A lower bound worked in full for HCAsH with its H1–C–As–H2 dihedral at 120°, (3e, 3o)

The model geometry is planar Cs, with these bond lengths in Å: C–As 1.75; C–H1 1.09; As–H2 1.54. Angles: H1–C–As 139°, H2–As–C 96°. Dihedral: H1–C–As–H2 180°. From there the two halves turn rigidly about C–As, until the dihedral H1–C–As–H2 is 120°. H is the Coulomb Hamiltonian of 3 electrons in the 3 natural orbitals of a doublet CASSCF/cc-pVDZ solution, with 19 inner orbitals kept full.

Orbitals (main atomic weights):
1: π(C–As); As 4p 48%, C 2p 44%
2: C 2p
3: π*(C–As); As 4p 50%, C 2p 45%

With E_pq = Σ_σ a†_pσ a_qσ, and leaving out the constant energy of the nuclei and inner orbitals, H = Σ h_pq E_pq + ½ Σ (pq|rs)(E_pq E_rs − δ_qr E_ps). The integrals below, rounded to whole millihartrees (mEh), define this finite model, whose lower bounds say nothing about the continuum. Those not related to them by permutation symmetry are zero.
h₁₁ = −1105, h₂₂ = −1117, h₃₃ = −921, h₁₂ = 24, h₁₃ = −164, h₂₃ = −3
(11|11) = 383, (22|22) = 527, (33|33) = 390, (11|22) = 375, (11|33) = 379, (22|33) = 378
(12|12) = 21, (13|13) = 125, (23|23) = 18
(11|12) = −4, (11|13) = 54, (11|23) = −1, (12|13) = −11, (12|22) = −18, (12|23) = 16, (12|33) = −3, (13|22) = 119, (13|23) = 3, (13|33) = 58, (22|23) = 5, (23|33) = −1

Enclose its lowest doublet energy E by a trial state and a certificate short enough to check.

Energy bounds are rounded outwards (lower ones down, upper ones up), and floors on eigenvalues and the certificate's constant are rounded down. Gaps come from the printed energies.

The determinant Φ with occupations |210⟩ has E₀ = 2h₁₁ + h₂₂ + (11|11) + 2(11|22) − (12|12) = −2215. These orthogonal functions have its spin:
E₃₁²Φ/2, with coupling to Φ (13|13) = 125, lies −2h₁₁ + 2h₃₃ − (11|11) + (33|33) − 2(11|22) + 2(22|33) + (12|12) − (23|23) = 384 above it
E₂₁E₃₂Φ, with squared norm 2 and coupling to Φ −h₁₃ − (11|13) + 2(12|23) − (13|22) = 23
On Φ and these, H − E₀ has the lower triangle [0; 125, 384; 23, −29, 307]. The coefficients 1, −0.3, −0.08 give E ≤ −2215 − 43.5472/1.1028 ≤ −2254.48. Full CI, which is numerically exact, gives E ≤ −2256.850, so the correlation energy E₀ − E is 41.850 mEh.

On 3 electrons, H is a sum over pairs of K = (h + h′)/2 + v, where h and h′ act on the pair's two electrons and v is their repulsion. A doublet has on average 1.5 singlet and 1.5 triplet pairs. Each costs at least K's lowest eigenvalue for its spin (the D condition). The normalized pair 11 has 2×(−1105)/2 + 383 = −722.0, and 12 has (−1105 − 1117)/2 + 375 ± 21. Here are K's blocks, as rounded lower triangles, each with a floor on its eigenvalues that was proved by exact elimination.
Singlet 11, 12, 13, 22, 23, 33: [−722.0; 11.3, −715.0; −39.6, −13.5, −509.0; 21.0, −8.5, 22.6, −590.0; −15.6, 53.0, 12.0, 4.9, −623.0; 125.0, 4.2, −33.9, 18.0, −3.5, −531.0] ≥ −789.6
Triplet 12, 13, 23: [−757.0; 8.5, −759.0; −21.0, 6.0, −659.0] ≥ −769.9
So E ≥ −1.5×789.6 − 1.5×769.9 ≥ −2339.3, a gap of 197% of the correlation energy.

Holes give the Q condition. The full shell has the Fock elements F₁₁ = −1105 + 383 + 2×375 − 21 + 2×379 − 125 = 640, F₂₂ = −1117 + 527 + 2×375 − 21 + 2×378 − 18 = 877, F₃₃ = −921 + 390 + 2×379 − 125 + 2×378 − 18 = 840, F₁₂ = −7, F₁₃ = 170 and F₂₃ = 10, and the energy tr(h + F) = −786. Its 3 holes have −F for h and the same repulsion, and form 1.5 singlet and 1.5 triplet pairs.
Singlet 11, 12, 13, 22, 23, 33: [−257.0; −0.7, −362.5; −43.8, −17.0, −236.0; 21.0, −20.5, 22.6, −350.0; −15.6, 50.0, 3.5, 0, −462.5; 125.0, 4.2, −38.2, 18.0, −8.5, −450.0] ≥ −513.0
Triplet 12, 13, 23: [−404.5; 5.0, −486.0; −18.0, −2.5, −498.5] ≥ −502.0
So E ≥ −786 − 1.5×513.0 − 1.5×502.0 = −2308.5, a gap of 123%.

Subtracting squares first does better. Let γ_pq = ⟨E_pq⟩ and Γ_pq,rs = Σ_στ ⟨a†_pσ a†_qτ a_sτ a_rσ⟩ = Γ_qp,sr = Γ_rs,pq in a real state, so that ⟨H⟩ = Σ h_pq γ_pq + ½ Σ (pr|qs) Γ_pq,rs. ‖B‖² is ⟨B†B⟩ summed over any spin components, P†_pq = a†_p↑a†_q↓ + a†_q↑a†_p↓ (one term if p = q), and σ_pq = a†_p σ a_q with Pauli's matrices.
s₁ = ‖P†₁₃ − 0.55P†₁₁ − 0.18P†₃₃ − 0.1P†₁₂‖² = 2.3549 − 1.3125γ₁₁ − 0.01γ₂₂ − 1.0324γ₃₃ − 0.11γ₁₂ + 1.46γ₁₃ + 0.2γ₂₃ + 0.15125Γ₁₁,₁₁ + 0.01Γ₁₂,₁₂ + 0.01Γ₁₂,₂₁ + Γ₁₃,₁₃ + Γ₁₃,₃₁ + 0.0162Γ₃₃,₃₃ + 0.11Γ₁₁,₁₂ − 1.1Γ₁₁,₁₃ + 0.099Γ₁₁,₃₃ − 0.2Γ₁₂,₁₃ − 0.2Γ₁₂,₃₁ + 0.036Γ₁₂,₃₃ − 0.36Γ₁₃,₃₃
s₂ = ‖σ₁₃ − 0.3σ₃₁ − 0.15σ₂₂ + 0.03σ₂₁‖² = 0.2727γ₁₁ + 0.0675γ₂₂ + 3γ₃₃ − 0.027γ₁₂ − 0.0018Γ₁₂,₁₂ − 0.0009Γ₁₂,₂₁ − 2.18Γ₁₃,₁₃ − 1.09Γ₁₃,₃₁ − 0.0675Γ₂₂,₂₂ − 0.18Γ₁₁,₂₃ + 1.8Γ₁₁,₃₃ + 0.036Γ₁₂,₁₃ + 0.027Γ₁₂,₂₂ + 0.42Γ₁₂,₂₃ + 0.018Γ₁₂,₃₁ + 0.21Γ₁₂,₃₂
s₃ = ‖P†₂₂ − 0.27P†₁₂ + 0.24P†₁₁ − 0.11P†₂₃‖² = 1.2276 − 0.1305γ₁₁ − 1.085γ₂₂ − 0.0121γ₃₃ + 0.6696γ₁₂ − 0.0594γ₁₃ + 0.22γ₂₃ + 0.0288Γ₁₁,₁₁ + 0.0729Γ₁₂,₁₂ + 0.0729Γ₁₂,₂₁ + 0.5Γ₂₂,₂₂ + 0.0121Γ₂₃,₂₃ + 0.0121Γ₂₃,₃₂ − 0.1296Γ₁₁,₁₂ + 0.24Γ₁₁,₂₂ − 0.0528Γ₁₁,₂₃ − 0.54Γ₁₂,₂₂ + 0.0594Γ₁₂,₂₃ + 0.0594Γ₁₂,₃₂ − 0.22Γ₂₂,₂₃
s₄ = ‖P†₁₁ + 0.62P†₁₃ + 0.33P†₃₃ + 0.07P†₁₂‖² = 1.8875 − 1.3893γ₁₁ − 0.0049γ₂₂ − 0.4933γ₃₃ − 0.14γ₁₂ − 1.6492γ₁₃ − 0.0868γ₂₃ + 0.5Γ₁₁,₁₁ + 0.0049Γ₁₂,₁₂ + 0.0049Γ₁₂,₂₁ + 0.3844Γ₁₃,₁₃ + 0.3844Γ₁₃,₃₁ + 0.05445Γ₃₃,₃₃ + 0.14Γ₁₁,₁₂ + 1.24Γ₁₁,₁₃ + 0.33Γ₁₁,₃₃ + 0.0868Γ₁₂,₁₃ + 0.0868Γ₁₂,₃₁ + 0.0462Γ₁₂,₃₃ + 0.4092Γ₁₃,₃₃
s₅ = ‖P†₁₂ + 0.37P†₂₂ + 0.36P†₂₃ − 0.25P†₁₁‖² = 2.4586 − 1.0625γ₁₁ − 1.2665γ₂₂ − 0.1296γ₃₃ − 0.24γ₁₂ − 0.72γ₁₃ − 0.2664γ₂₃ + 0.03125Γ₁₁,₁₁ + Γ₁₂,₁₂ + Γ₁₂,₂₁ + 0.06845Γ₂₂,₂₂ + 0.1296Γ₂₃,₂₃ + 0.1296Γ₂₃,₃₂ − 0.5Γ₁₁,₁₂ − 0.0925Γ₁₁,₂₂ − 0.18Γ₁₁,₂₃ + 0.74Γ₁₂,₂₂ + 0.72Γ₁₂,₂₃ + 0.72Γ₁₂,₃₂ + 0.2664Γ₂₂,₂₃

In ⟨H⟩ − 104.3s₁ − 48.3s₂ − 63.2s₃ − 24.2s₄ − 6s₅, these coefficients change:
constant: −2.3549×104.3 − 1.2276×63.2 − 1.8875×24.2 − 2.4586×6 ≥ −383.63
γ₁₁: −1105 + 1.3125×104.3 − 0.2727×48.3 + 0.1305×63.2 + 1.3893×24.2 + 1.0625×6 ≈ −933.03
γ₂₂: −1117 + 0.01×104.3 − 0.0675×48.3 + 1.085×63.2 + 0.0049×24.2 + 1.2665×6 ≈ −1042.93
γ₃₃: −921 + 1.0324×104.3 − 3×48.3 + 0.0121×63.2 + 0.4933×24.2 + 0.1296×6 ≈ −944.74
γ₁₂: 48 + 0.11×104.3 + 0.027×48.3 − 0.6696×63.2 + 0.14×24.2 + 0.24×6 ≈ 23.29
γ₁₃: −328 − 1.46×104.3 + 0.0594×63.2 + 1.6492×24.2 + 0.72×6 ≈ −432.29
γ₂₃: −6 − 0.2×104.3 − 0.22×63.2 + 0.0868×24.2 + 0.2664×6 ≈ −37.07
Γ₁₁,₁₁: 191.5 − 0.15125×104.3 − 0.0288×63.2 − 0.5×24.2 − 0.03125×6 ≈ 161.62
Γ₁₂,₁₂: 375 − 0.01×104.3 + 0.0018×48.3 − 0.0729×63.2 − 0.0049×24.2 − 6 ≈ 363.32
Γ₁₂,₂₁: 21 − 0.01×104.3 + 0.0009×48.3 − 0.0729×63.2 − 0.0049×24.2 − 6 ≈ 9.27
Γ₁₃,₁₃: 379 − 104.3 + 2.18×48.3 − 0.3844×24.2 ≈ 370.69
Γ₁₃,₃₁: 125 − 104.3 + 1.09×48.3 − 0.3844×24.2 ≈ 64.04
Γ₂₂,₂₂: 263.5 + 0.0675×48.3 − 0.5×63.2 − 0.06845×6 ≈ 234.75
Γ₂₃,₂₃: 378 − 0.0121×63.2 − 0.1296×6 ≈ 376.46
Γ₂₃,₃₂: 18 − 0.0121×63.2 − 0.1296×6 ≈ 16.46
Γ₃₃,₃₃: 195 − 0.0162×104.3 − 0.05445×24.2 ≈ 191.99
Γ₁₁,₁₂: −8 − 0.11×104.3 + 0.1296×63.2 − 0.14×24.2 + 0.5×6 ≈ −11.67
Γ₁₁,₁₃: 108 + 1.1×104.3 − 1.24×24.2 ≈ 192.72
Γ₁₁,₂₂: 21 − 0.24×63.2 + 0.0925×6 ≈ 6.39
Γ₁₁,₂₃: −22 + 0.18×48.3 + 0.0528×63.2 + 0.18×6 ≈ −8.89
Γ₁₁,₃₃: 125 − 0.099×104.3 − 1.8×48.3 − 0.33×24.2 ≈ 19.75
Γ₁₂,₁₃: −2 + 0.2×104.3 − 0.036×48.3 − 0.0868×24.2 ≈ 15.02
Γ₁₂,₂₂: −36 − 0.027×48.3 + 0.54×63.2 − 0.74×6 ≈ −7.62
Γ₁₂,₂₃: 32 − 0.42×48.3 − 0.0594×63.2 − 0.72×6 ≈ 3.64
Γ₁₂,₃₁: −22 + 0.2×104.3 − 0.018×48.3 − 0.0868×24.2 ≈ −4.11
Γ₁₂,₃₂: 238 − 0.21×48.3 − 0.0594×63.2 − 0.72×6 ≈ 219.78
Γ₁₂,₃₃: 6 − 0.036×104.3 − 0.0462×24.2 ≈ 1.13
Γ₁₃,₃₃: 116 + 0.36×104.3 − 0.4092×24.2 ≈ 143.65
Γ₂₂,₂₃: 10 + 0.22×63.2 − 0.2664×6 ≈ 22.31
Sharing each, unrounded, among its equal moments gives new integrals, and a new K.
Singlet 11, 12, 13, 22, 23, 33: [−609.80; −0.02, −615.39; −16.56, −3.81, −504.15; 6.39, 2.85, 22.63, −573.43; −6.29, 3.64, 5.82, 2.67, −600.92; 19.75, 0.80, −51.27, 18.00, −14.52, −560.76] ≥ −616.90
Triplet 12, 13, 23: [−633.94; 0.30, −632.24; 0.00, −0.18, −633.83] ≥ −634.00
So E ≥ −383.63 − 1.5×616.90 − 1.5×634.00 = −2259.98, a gap of 7.5%, and with the short trial state −2259.98 ≤ E ≤ −2254.48.

What each square buys, with the weights optimized afresh each time:
square | E ≥ with those up to it | E ≥ with all but it
s₁ | −2297.9 | −2334.2
s₂ | −2282.3 | −2281.1
s₃ | −2266.3 | −2282.3
s₄ | −2264.5 | −2266.2
s₅ | −2260.0 | −2264.5

A semidefinite program over all squares of aa, a†a† and a†a (DQG) certifies −2258.682 (a gap of 4.4%, in 0.01 s). Adding T1 and T2′, the sums of two squares of cubic operators whose three-electron terms cancel, gives −2256.851 (exact but for rounding).